One electron on the bare nuclei of CH₆NP (SMILES NCP)

The 9 nuclei of CH₆NP are fixed by this idealized Z-matrix, in bohr and degrees:
N1
C2 N1 2.75
P3 C2 3.45 N1 96
H4 N1 1.9 C2 109 P3 −55
H5 N1 1.95 C2 108 P3 55
H6 C2 2.05 N1 112 H4 60
H7 C2 2.05 N1 111 H4 −175
H8 P3 2.65 C2 97 N1 175
H9 P3 2.65 C2 98 N1 80
One nonrelativistic electron in ℝ³ has H = −½Δ − Σ Zᵢ/rᵢ in atomic units. We enclose the deepest levels of this ion, CH₆NP³³⁺.

Bounds are rounded outwards (lower ones down, upper ones up). Percentages come from the printed numbers.

Near a nucleus Z, the other 8 attract by Φ + U₁ + U₂ + …, where the multipole Uₗ has the angular mean square (Mₗrˡ)²/(2l+1), so M₁ is the field. Its 1s level should be near e = −Z²/2 − Φ. Distances are shown rounded, but all sums use them unrounded.
P3: Φ = 7/4.63 + 6/3.45 + 1/4.67 + 1/4.66 + 1/4.59 + 1/4.71 + 2×1/2.65 ≈ 4.864, so e ≈ −117.364. The fields, 0.50 from C2, 0.33 from N1, 0.14 from H8, 0.14 from H9 and 4 more, combine to M₁ = 0.892; M₂ = 0.166 and M₃ = 0.063.

Cutting space into disjoint balls and their exterior, with Neumann conditions, lowers every level. For a nucleus alone in a ball of radius d, the slopes of hydrogen's regular s and p solutions at Zd give floors, in units of Z²: P (d = 1) has its first two levels above −0.501×225 and −0.126×225; N (d = 0.7) has no level under −0.508×49; C (d = 0.7) has no level under −0.522×36; H (d = 0.6) has no level under −2.557. In P3's ball the others attract by at most Σ Z/(distance − 1) ≈ 7/3.63 + 6/2.45 + 1/3.67 + 1/3.66 + 1/3.59 + 1/3.71 + 2×1/1.65, which rounds up to 6.7. The exterior's potential is harmonic, so it is lowest on some ball's surface. For each ball, here are that attraction, the floors under its first two levels, and the floor under the potential on its surface.
ball | others | first | second | surface
N1 | 9.4 | −34.3 | – | −19.4
C2 | 11.6 | −30.4 | – | −20.2
P3 | 6.7 | −119.5 | −35.1 | −21.7
H4 (the worst H) | 12.3 | −14.9 | – | −14.0
So at most one level lies under ρ = −35.1, set by P3's second level, and the ground energy is at least −119.5, against −578 for the united atom. The balls tried give no ρ a full hartree above the 1s levels of C and N, so those aren't enclosed.

With that count, Temple's lower bound lies about σ²/(−35.1 − e) under the energy of a trial function with variance σ². A plain 1s has σ² ≈ M₁²/Z² + 9M₂²/2Z⁴ + 45M₃²/Z⁶. The factor 1 + Σ Uₗ(1/(lZ²) + r/((l+1)Z)), over l ≤ L, cancels those multipoles and gains about 9M₁²/4Z⁴ + 15M₂²/2Z⁶ + 525M₃²/8Z⁸.
P3: σ² ≈ 0.892²/225 + 0.166²/11250 + 0.063²/253125 ≈ 0.0035, and with every remainder bounded it is at most 0.0036, costing 0.0036/82.3 = 4.4×10⁻⁵. Polarizing gains 3.5×10⁻⁵ + 1.8×10⁻⁸ + 1.0×10⁻¹⁰, and leaves σ² ≤ 2.7×10⁻⁶, 2.6×10⁻⁸, 9.2×10⁻⁹ for L = 1, 2, 3.

Temple's and Ritz's bounds take 0.1 s of interval arithmetic. The table has the level's enclosure without polarization, its widths before rounding as L grows, and the best enclosure.
level | near | L=0 | widths at L=1, 2, 3 | best | width/Φ
1 | P3 | [−117.364439, −117.364395] | 3×10⁻⁸, 3×10⁻¹⁰, 1×10⁻¹⁰ | [−117.364431259, −117.364431258] | 2×10⁻⁸%

To more digits P3's e is in [−117.3643959, −117.3643958], so level 1 lies between 3.53×10⁻⁵ and 3.55×10⁻⁵ below it. The balls' −119.5 was 1.8% too low.